Testing a 2-RDM bound against second-order perturbation theory: 6 electrons in 7 orbitals of Si₅ as a straight chain with spacing 2.00 Å

Si₅, as a straight chain with spacing 2.00 Å. It lies along z. We keep 6 electrons in 7 localized RHF/6-31G orbitals, and freeze the other 64. Filled in the mean field: 1 = σ(Si4–Si5), 2 = πx(Si3–Si4–Si5), 3 = πy(Si3–Si4–Si5). Empty: 4 = πx*(Si2–Si3–Si4), 5 = πx*(Si4–Si5), 6 = πy*(Si4–Si5), 7 = σ*(Si4–Si5).

H = Σ h_pq E_pq + ½ Σ (pq|rs)(E_pq E_rs − δ_qr E_ps), where E_pq = a_p†a_q + b_p†b_q, and a and b annihilate up and down electrons. Our bounds are for this finite model, defined by these rounded integrals, with h_pq = h_qp, (pq|rs) = (qp|rs) = (rs|pq) and all others zero. Repulsion integrals under 3 were replaced by their mean field. All energies are in millihartree.
h11 = −2304, h22 = −1659, h33 = −1659, h44 = −1120, h55 = −1442, h66 = −1442, h77 = −1405, h17 = −122, h24 = −199, h25 = −61, h36 = −61, h45 = −53
(11|11) = 493, (11|22) = 306, (11|33) = 306, (11|44) = 205, (11|55) = 307, (11|66) = 307, (11|77) = 400, (22|22) = 277, (22|33) = 254, (22|44) = 228, (22|55) = 249, (22|66) = 232, (22|77) = 269, (33|33) = 277, (33|44) = 215, (33|55) = 232, (33|66) = 249, (33|77) = 269, (44|44) = 298, (44|55) = 166, (44|66) = 161, (44|77) = 179, (55|55) = 316, (55|66) = 285, (55|77) = 309, (66|66) = 316, (66|77) = 309, (77|77) = 374
(12|12) = 37, (13|13) = 37, (14|14) = 15, (15|15) = 13, (16|16) = 13, (17|17) = 70, (23|23) = 11, (24|24) = 45, (25|25) = 58, (26|26) = 6, (27|27) = 13, (34|34) = 5, (35|35) = 6, (36|36) = 58, (37|37) = 13, (45|45) = 10, (47|47) = 7, (56|56) = 15, (57|57) = 23, (67|67) = 23
(11|17) = 25, (11|24) = 70, (11|25) = −3, (11|36) = −3, (11|45) = 31, (22|17) = 28, (22|24) = 32, (22|25) = 27, (22|36) = 22, (22|45) = 22, (33|17) = 28, (33|24) = 26, (33|25) = 22, (33|36) = 27, (33|45) = 18, (44|17) = 32, (44|24) = −32, (44|25) = 45, (44|36) = 39, (55|17) = −25, (55|24) = 39, (55|25) = −42, (55|36) = −33, (55|45) = 16, (66|17) = −25, (66|24) = 35, (66|25) = −33, (66|36) = −42, (66|45) = 15, (77|17) = −6, (77|24) = 54, (77|25) = −24, (77|36) = −24, (77|45) = 24
(12|14) = 22, (12|27) = 8, (12|47) = 12, (12|57) = 23, (13|37) = 8, (13|67) = 23, (14|15) = 3, (14|27) = 8, (14|47) = 9, (14|57) = 12, (15|27) = 11, (15|47) = 5, (15|57) = −7, (16|37) = 11, (16|67) = −7, (17|24) = 12, (17|25) = 45, (17|36) = 45, (17|45) = 13, (23|26) = 3, (23|34) = 3, (23|35) = 3, (23|56) = 8, (24|36) = −3, (24|45) = 17, (25|36) = 45, (25|45) = 9, (26|35) = 6, (26|56) = −4, (27|47) = 7, (35|56) = −4, (36|45) = 6, (47|57) = 6

To see why a bound on the energy E of the lowest singlet is loose, we weaken the correlation. Let F = Σ ε_p n_p, where ε is the diagonal of the Fock matrix, and replace H by F + λ(H − F). Does the bound get the energy right to second order in λ, and which conditions make it do so? The variational 2-RDM (two-electron reduced density matrix) lower bound, or bootstrap, is a semidefinite program. Its unknowns are the one- and two-body moments (expectation values), and it minimizes ⟨H⟩ under conditions that the true state meets. The moments that it finds, the minimizer, need not be those of any state. They can be taken real, and averaged over spin rotations and the changes of orbitals' signs that leave H unchanged. We start with the sum rules ⟨N⟩ = 6, ⟨E_pq N⟩ = 6⟨E_pq⟩ and ⟨S²⟩ = 0, and with ⟨O†O⟩ ≥ 0 for every O that removes two electrons (the P condition), adds two (Q) or moves one (G). At each step we try further conditions, shortlist them by their results, and from that list keep the cheapest that gains at least half as much as the best, as λ → 0 when we aim at weak coupling and otherwise at λ = 1.

For orbital 1, say, α1 = a1†a1, β1 = b1†b1, α1′ = 1 − α1, n1 = E11, m1 = 2 − n1, S1 is its spin, and z1, s1 and d1 project on zero, single and double occupation. A configuration lists the number of electrons in each orbital. The upper bound comes from a trial state, here the lowest singlet eigenvector, at −6947.513. Its main configurations, with their weights rounded down, are 2220000 92.4%, 2110110 2.0%, 2020200 1.3%, 2200020 1.3%, 2022000 0.52%, 2210010 0.46%. Numbers are computed in floating point unless they are called proved. Proved bounds are rounded outwards. Unproved energies and gains can be off by 1 in their last digit, as we round them so that they add up. Working uses the printed numbers, an expectation value given without working uses the unrounded moments, and a 0 may be a small number rounded.

The ε_p = h_pp + Σ_i [2(pp|ii) − (pi|pi)], summed over filled i, are −661, −310, −310, 111, 57, 57 and 375. The mean-field determinant has ⟨H⟩ = −6903.
Second-order perturbation theory lowers the energy by λ² times the sum over excitations of a squared matrix element divided by the rise in F. That is 4(45² − 45·6 + 6²)/734 ≈ 9.76 for 23→56, 4(11² − 11·45 + 45²)/1403 ≈ 4.71 for 12→57, 4(11² − 11·45 + 45²)/1403 ≈ 4.71 for 13→67, 58²/734 ≈ 4.58 for 22→55, 58²/734 ≈ 4.58 for 33→66, 45²/842 ≈ 2.40 for 22→44, 70²/2072 ≈ 2.36 for 11→77, 4(8² − 8·12 + 12²)/1457 ≈ 0.31 for 12→47 and 0.83 for the rest, which add up to 34.24.

At λ = 1, ½ and ¼, the lowest singlet's energy less the determinant's, divided by λ², is −44.513, −37.562 and −35.546. The gaps that P, Q and G leave, divided by λ², are 3.352, 1.359 and 0.975. Their limit as λ → 0 comes from another semidefinite program, for the first- and second-order changes in the moments, and is 0.809. It isn't zero, so P, Q and G get even the second-order energy wrong.

Step 1. We aim at weak coupling, and look at λ = ¼, with the lowest eigenvector there as the trial state. We show a few of the moments, rounded, in units of 10⁻⁶. We mostly pick ones that differ a lot from the trial state's, or that a test below depends on.
moment | meaning | trial state | minimizer
d4 | πx*(Si2–Si3–Si4) doubly occupied | 212 | 248
m3n4 | holes in πy(Si3–Si4–Si5) times electrons in πx*(Si2–Si3–Si4) | 19 | 697
m3n6 | holes in πy(Si3–Si4–Si5) times electrons in πy*(Si4–Si5) | 2880 | 2964
n4n7 | electrons in πx*(Si2–Si3–Si4) times electrons in σ*(Si4–Si5) | 15 | 384
S1·S4 | spin correlation of σ(Si4–Si5) and πx*(Si2–Si3–Si4) | 3 | 21
E73² | a pair from πy(Si3–Si4–Si5) to σ*(Si4–Si5) | −4974 | −11930
E41E72 | electrons from σ(Si4–Si5) to πx*(Si2–Si3–Si4) and from πx(Si3–Si4–Si5) to σ*(Si4–Si5) | −1773 | −4421
Against the trial state, the minimizer changes the terms of H that move no electrons by +0.065. Among the others, it saves most on moving two electrons from σ(Si4–Si5) and πx(Si3–Si4–Si5) to πx*(Si2–Si3–Si4) and σ*(Si4–Si5) (−0.024), then a pair from πy(Si3–Si4–Si5) to σ*(Si4–Si5) (−0.023), then two electrons from σ(Si4–Si5) and πy(Si3–Si4–Si5) to πy*(Si4–Si5) and σ*(Si4–Si5) (−0.022).
With K = n4 + n5 + n6 + n7 electrons excited, ⟨K(K − 1)⟩/⟨K⟩ would be 1 for double excitations alone. It is 1.00 in the trial state and 1.35 in the minimizer, whose excitations come in larger bunches.

To leading order, a double excitation's probability is the square of its amplitude, the moment that moves two electrons from given filled to given empty spin orbitals. So the sum of those squares, divided by half the number of excited electrons, should be at most 1 to that order. It is 0.987 in the trial state and 1.014 in the minimizer, which gets more amplitude than it pays for in excited electrons.

To find the numbered tests, we scan thousands of simple inequalities at the minimizer, and pick a few that it breaks, favouring short ones with a large estimated gain.

Erdahl's T1 condition is ⟨O†O + OO†⟩ ≥ 0 for any sum O of products of three annihilators. The three-body terms cancel.
(1) This tests the amplitude for moving an electron from πx*(Si2–Si3–Si4) to πx*(Si4–Si5) with the T1 operators u = a3a4a6 and v = a3a5a6, writing (u,v) for ⟨u†v + vu†⟩.
(u,u) = ⟨α3α4α6 + α3′α4′α6′⟩ = ⟨α3′ − α3′α4 − α3′α6 + α4α6⟩ = 1089 − 162 − 1011 + 69 = −15, which is already impossible
(v,v) = ⟨α3α5α6 + α3′α5′α6′⟩ = ⟨α3′ − α3′α5 − α3′α6 + α5α6⟩ = 1089 − 229 − 1011 + 190 = 39
(u,v) = ⟨−a5†a4α3′ + a5†a4α6⟩ = −(−51) + (−5) = 46
For O = 2u − v, (O,O) = 4(−15) + 39 − 4(46) = −205, which is impossible. The trial state gives 102.

(2) The spin of σ(Si4–Si5) can couple to πx*(Si2–Si3–Si4) only while that holds one electron, and S1·S4 is −¾ in a singlet and ¼ in a triplet. So S1·S4 ≤ ¼ s4.
⟨¼ s4 − S1·S4⟩ = ¼(11) − 21 = −18.25, which is impossible. The trial state gives 3.2.

T2 is like T1, but for products of a creator followed by two annihilators. T2′ extends T2 by letting each of its two squares add its own single annihilators, on any of the same orbitals, to O. Three sets in braces give the orbitals for each of O's three factors. Doublet or quartet limits O to that spin. We can ask that a few orbitals have a positive reduced density matrix, with only the electron numbers and spins that the other orbitals can complete. Its higher moments are new unknowns, shared with any other condition on those orbitals.
A condition's cost is its number of Lagrange multipliers: one for an equation or inequality, and r(r + 1)/2 for each spin block with r rows, which makes 3724 for P, Q and G.
Several candidates are chosen in advance, with each factor on all the filled or all the empty orbitals. They include two blocks of T2′ that we already expect, together, to get the second order right. To search for good orbitals for another condition, we estimate the gains of many choices at the λ that we look at, solve with up to three of the most promising, and list the best at that λ. Other candidates may just take the orbitals of a numbered test. In all we solve with 15 conditions, and list 13.
condition | cost | gap/λ² at 1 | at ½ | at ¼ | as λ → 0
(1) with any coefficients | 3 | 3.332 | 1.317 | 0.929 | 0.766
(2) for every choice of orbitals | 42 | 3.337 | 1.334 | 0.950 | 0.778
quartet T1 | 630 | 3.126 | 1.131 | 0.802 | 0.687
T1 on {1,2,3}{1,2,3}{4,5,6,7} | 744 | 3.249 | 1.279 | 0.895 | 0.709
T2 on {1,2,3}†{4,5,6,7}{4,5,6,7} | 1347 | 3.352 | 1.359 | 0.975 | 0.809
T2′ on {4,5,6,7}†{1,2,3}{1,2,3} | 1353 | 3.074 | 1.081 | 0.658 | 0.343
T2 on {2,4,5}†{1,2,7}{4,5,7} | 1626 | 3.026 | 1.064 | 0.733 | 0.608
density matrices of {1,2,4,7} and {1,4,5,7} | 1804 | 2.817 | 0.888 | 0.542 | 0.407
T2′ on {1,2,3}†{4,5,6,7}{4,5,6,7} | 2124 | 3.285 | 1.142 | 0.669 | 0.288
T2′ on {2,4,5}†{1,2,7}{4,5,7} | 2191 | 2.995 | 1.062 | 0.727 | 0.594
T2′ on {1,2,3}†{4,5,6,7}{4,5,6,7} plus T2′ on {4,5,6,7}†{1,2,3}{1,2,3} | 3477 | 3.058 | 0.903 | 0.416 | 0.000
T2 on {4,5,6,7}†{1,2,3}{4,5,6,7} | 5832 | 2.776 | 0.829 | 0.521 | 0.386
doublet T1 | 6328 | 1.804 | 0.548 | 0.378 | 0.331
The cheapest that gets the second order right, to these digits, is T2′ on {1,2,3}†{4,5,6,7}{4,5,6,7} plus T2′ on {4,5,6,7}†{1,2,3}{1,2,3}. We keep T2′ on {4,5,6,7}†{1,2,3}{1,2,3}.

Step 2. We aim at weak coupling, and look at λ = ¼, with the lowest eigenvector there as the trial state.
moment | meaning | trial state | minimizer
m1n6 | holes in σ(Si4–Si5) times electrons in πy*(Si4–Si5) | 242 | 386
m3n4 | holes in πy(Si3–Si4–Si5) times electrons in πx*(Si2–Si3–Si4) | 19 | 812
n4n6 | electrons in πx*(Si2–Si3–Si4) times electrons in πy*(Si4–Si5) | 9 | 476
S4·S6 | spin correlation of πx*(Si2–Si3–Si4) and πy*(Si4–Si5) | 0 | −64
E71² | a pair from σ(Si4–Si5) to σ*(Si4–Si5) | −17715 | −18703
⟨K(K − 1)⟩/⟨K⟩ is 1.37, against 1.00 in the trial state.

The ratio of squared amplitudes to excited pairs is now 0.993.

(3) X = α6 + α7 − α1′ takes integer values, so X(X − 1) ≥ 0.
⟨½X(X − 1)⟩ = ⟨α1′ − α1′α6 − α1′α7 + α6α7⟩ = 318 − 75 − 317 + 35 = −39, which is impossible. The trial state gives 18.9.

(4) W = S4·S6 − S1·S4 vanishes unless πx*(Si2–Si3–Si4) has an unpaired electron. If only orbital 6 has one too, W ≥ −¾, and if only 1 has, W ≥ −¼. If both have, W is 0 in the quartet and ±½√3 in the doublets. So, rounding down, W ≥ −⅞ s4.
⟨⅞ s4 + S4·S6 − S1·S4⟩ = ⅞(27) + (−64) − 10 ≈ −50, which is impossible. The trial state gives 18.6.

We solve with 12 conditions, and list 9.
condition | cost | gap/λ² at 1 | at ½ | at ¼ | as λ → 0
density matrix of {1,6,7} | 105 | 3.064 | 1.038 | 0.611 | 0.263
density matrix of {1,4,6} | 105 | 3.074 | 1.075 | 0.653 | 0.341
T1 on {1,2,3}{1,2,3}{4,5,6,7} | 744 | 3.019 | 1.044 | 0.625 | 0.327
T2′ on {1,2,3}†{4,5,6,7}{4,5,6,7} | 2124 | 3.058 | 0.903 | 0.416 | 0.000
doublet T2 on {2,3,4,5,6}†{2,3,4}{2,4,5} | 2485 | 2.552 | 0.824 | 0.523 | 0.325
T2 on {1,2,3}†{1,2,3}{4,5,6,7} | 3294 | 2.779 | 0.865 | 0.510 | 0.270
quartet T2 on {2,4,5,7}†{1,3,4,5,6,7}{2,3,4,5,6,7} | 3570 | 2.320 | 0.742 | 0.464 | 0.305
T2′ on {3,4,5,6}†{2,4,6}{3,4,5} | 3609 | 2.632 | 0.815 | 0.508 | 0.324
T1 on {1,2,3,5}{1,4,6,7}{1,2,3,5,6} | 3675 | 2.626 | 0.832 | 0.501 | 0.303
The cheapest that gets the second order right, to these digits, is T2′ on {1,2,3}†{4,5,6,7}{4,5,6,7}. We keep T2′ on {1,2,3}†{4,5,6,7}{4,5,6,7}.

Step 3. We aim at full strength, and look at λ = 1. The unit is now 10⁻⁴.
moment | meaning | trial state | minimizer
m2m3 | holes in πx(Si3–Si4–Si5) times holes in πy(Si3–Si4–Si5) | 282 | 567
m2n4 | holes in πx(Si3–Si4–Si5) times electrons in πx*(Si2–Si3–Si4) | 272 | 394
m2n5 | holes in πx(Si3–Si4–Si5) times electrons in πx*(Si4–Si5) | 881 | 1047
m3n4 | holes in πy(Si3–Si4–Si5) times electrons in πx*(Si2–Si3–Si4) | 31 | 325
E52E63 | electrons from πx(Si3–Si4–Si5) to πx*(Si4–Si5) and from πy(Si3–Si4–Si5) to πy*(Si4–Si5) | −2640 | −2820
Against the trial state, the minimizer changes the terms of H that move no electrons by +5.71. Among the others, it saves most on moving two electrons from πx(Si3–Si4–Si5) and πy(Si3–Si4–Si5) to πx*(Si4–Si5) and πy*(Si4–Si5) (−1.73), then a pair from πy(Si3–Si4–Si5) to πy*(Si4–Si5) (−1.29), then a pair from πx(Si3–Si4–Si5) to πx*(Si2–Si3–Si4) (−1.05).
⟨K(K − 1)⟩/⟨K⟩ is 1.46, against 1.05 in the trial state.

(5) X = n4 + n5 − m2, the electrons in πx(Si3–Si4–Si5), πx*(Si2–Si3–Si4) and πx*(Si4–Si5) less 2, takes integer values, so X² ≥ X.
⟨X⟩ = ⟨n4 + n5 − m2⟩ = 212 + 660 − 795 = 77
⟨X²⟩ = ⟨m2 + n4 + n5 + 2 z2 + 2 d4 + 2 d5 − 2 m2n4 − 2 m2n5 + 2 n4n5⟩ = 795 + 212 + 660 + 2(259) + 2(86) + 2(177) − 2(394) − 2(1047) + 2(101) = 31
⟨½X(X − 1)⟩ = ½(31) − ½(77) = −23, which is impossible. The trial state gives 10.8.

(6) This tests the amplitude for moving two electrons from πx(Si3–Si4–Si5) and πx*(Si4–Si5) to πy(Si3–Si4–Si5) and πy*(Si4–Si5) with the T2 operators u = b2†a3a6, v = b2†a2a5 and w = b6†a5a6.
(u,u) = ⟨β2′α3α6 + β2α3′α6′⟩ = ⟨α3′ − β2′α3′ + β2′α6 − α3′α6⟩ = 380 − 163 + 119 − 342 = −6, which is already impossible
(v,v) = ⟨α2β2′α5 + α2′β2α5′⟩ = ⟨α2′ − α2′β2′ − α2′α5 + β2′α5⟩ = 398 − 259 − 321 + 202 = 20
(w,w) = ⟨α5α6β6′ + α5′α6′β6⟩ = ⟨β6 + α5α6 − α5β6 − α6β6⟩ = 346 + 44 − 95 − 175 = 120
(u,v) = ⟨a3†a6†a5a2⟩ = 1
(u,w) = ⟨−a3†b6†b2a5⟩ = 39
(v,w) = ⟨a2†b6†b2a6⟩ = −35
For O = 2u − v − w, (O,O) = 4(−6) + 20 + 120 − 4(1) − 4(39) + 2(−35) = −114, which is impossible. The trial state gives 92.

Braces limit O to some orbitals.
We solve with 11 conditions, and list 7.
condition | cost | gap/λ² at 1 | at ½ | at ¼ | as λ → 0
(6) with any coefficients | 6 | 2.959 | 0.868 | 0.405 | 0.000
density matrix of {2,4,5} | 105 | 2.844 | 0.864 | 0.403 | 0.000
T1 on {1,2,3}{1,2,3}{4,5,6,7} | 744 | 2.998 | 0.853 | 0.385 | 0.000
T1 on {1,2,3}{4,5,6,7}{4,5,6,7} | 1347 | 2.898 | 0.801 | 0.360 | 0.000
T2 on {2,3,4,5} | 2380 | 2.759 | 0.808 | 0.366 | 0.000
T2′ on {2,4,5,7} | 2928 | 2.782 | 0.829 | 0.397 | 0.000
doublet T2 on {2,3,4,5,6}†{2,3,4}{2,4,5,6} | 5050 | 2.342 | 0.597 | 0.267 | 0.000
We keep doublet T2 on {2,3,4,5,6}†{2,3,4}{2,4,5,6}.

Step 4. We aim at full strength, and look at λ = 1.
moment | meaning | trial state | minimizer
m2 | holes in πx(Si3–Si4–Si5) | 729 | 831
n5 | electrons in πx*(Si4–Si5) | 584 | 669
m1n7 | holes in σ(Si4–Si5) times electrons in σ*(Si4–Si5) | 165 | 206
n4n7 | electrons in πx*(Si2–Si3–Si4) times electrons in σ*(Si4–Si5) | 5 | 81
E52E63 | electrons from πx(Si3–Si4–Si5) to πx*(Si4–Si5) and from πy(Si3–Si4–Si5) to πy*(Si4–Si5) | −2640 | −2784
Against the trial state, the minimizer changes the terms of H that move no electrons by +5.45. Among the others, it saves most on moving two electrons from πx(Si3–Si4–Si5) and πy(Si3–Si4–Si5) to πx*(Si4–Si5) and πy*(Si4–Si5) (−1.36), then a pair from πx(Si3–Si4–Si5) to πx*(Si4–Si5) (−1.15), then a pair from πy(Si3–Si4–Si5) to πy*(Si4–Si5) (−0.98).

(7) This tests the amplitude for moving a pair from πx*(Si2–Si3–Si4) to σ*(Si4–Si5) with the T2 operators u = b4†a1a7, v = b7†a1a4 and w = b1†a2a7.
(u,u) = ⟨α1β4′α7 + α1′β4α7′⟩ = ⟨α7 + α1′β4 − α1′α7 − β4α7⟩ = 74 + 13 − 68 − 22 = −3, which is already impossible
(v,v) = ⟨α1α4β7′ + α1′α4′β7⟩ = ⟨α4 − α1′α4 + α1′β7 − α4β7⟩ = 88 − 11 + 35 − 22 = 90
(w,w) = ⟨β1′α2α7 + β1α2′α7′⟩ = ⟨α2′ − β1′α2′ + β1′α7 − α2′α7⟩ = 416 − 28 + 35 − 23 = 400
(u,v) = ⟨−a7†b7†b4a4⟩ = −19
(u,w) = ⟨−a2†b4†b1a1⟩ = 32
(v,w) = 0
For O = 11u + 2v − w, (O,O) = 121(−3) + 4(90) + 400 + 44(−19) − 22(32) − 4(0) = −1143, which is impossible. The trial state gives 1136. Mixing in 1143/2279 ≈ 50% of the trial state would repair it, so alone it can close at most that much of the gap.

(8) X = α1′ + β1′ + α4 − α7 − β7 takes integer values, so X(X − 1) ≥ 0.
⟨½X(X − 1)⟩ = ⟨α7 + β7 + α1′β1′ + α1′α4 + β1′α4 − α1′α7 − β1′α7 − α1′β7 − β1′β7 − α4α7 − α4β7 + α7β7⟩ = 74 + 74 + 35 + 11 + 13 − 68 − 35 − 35 − 68 − 18 − 22 + 27 = −12, which is impossible. The trial state gives 11.2.

condition | cost | gap/λ² at 1 | at ½ | at ¼ | as λ → 0
(7) alone | 1 | 2.309 | 0.594 | 0.267 | 0.000
(8) for every choice of orbitals | 105 | 2.318 | 0.596 | 0.267 | 0.000
T1 on {1,2,3}{1,2,3}{4,5,6,7} | 744 | 2.305 | 0.581 | 0.256 | 0.000
T2 on {1,2,3}†{1,2,3}{4,5,6,7} | 3294 | 2.303 | 0.588 | 0.256 | 0.000
T2 on {4,5,6,7}†{1,2,3}{4,5,6,7} | 5832 | 2.223 | 0.565 | 0.250 | 0.000
all of T1 | 6958 | 1.629 | 0.417 | 0.179 | 0.000
T2 on {1,2,4,5,7} | 9150 | 1.985 | 0.486 | 0.204 | 0.000
quartet T2 | 10878 | 1.731 | 0.400 | 0.163 | 0.000
We keep all of T1.

At λ = 1 the gap is now 1.629, and the error in the second-order energy has gone from 0.809 to 0.000. Leaving out each addition in turn would lose 0.014, 0.009, 0.107 and 0.713 at λ = 1. For comparison, P, Q and G would leave 1.753 with all of T1 at a cost of 6958, or 0.180 with all of T2′ at a cost of 74781.

For the conditions that we kept, the Lagrange multipliers write H as a constant plus terms with nonnegative expectation values (a sum-of-squares certificate, too long to print). Rounding them and the trial state, checking in exact arithmetic and rounding the result outwards proves −6949.143 ≤ E ≤ −6947.513.
Evaluating the certificate in the trial state shows where the remaining gap is, rounded so as to add up: 0.056 in P, 0.023 in Q, 0.863 in G, 0.046 in T2′ on {4,5,6,7}†{1,2,3}{1,2,3}, 0.040 in T2′ on {1,2,3}†{4,5,6,7}{4,5,6,7}, 0.080 in doublet T2 on {2,3,4,5,6}†{2,3,4}{2,4,5,6} and 0.521 in all of T1.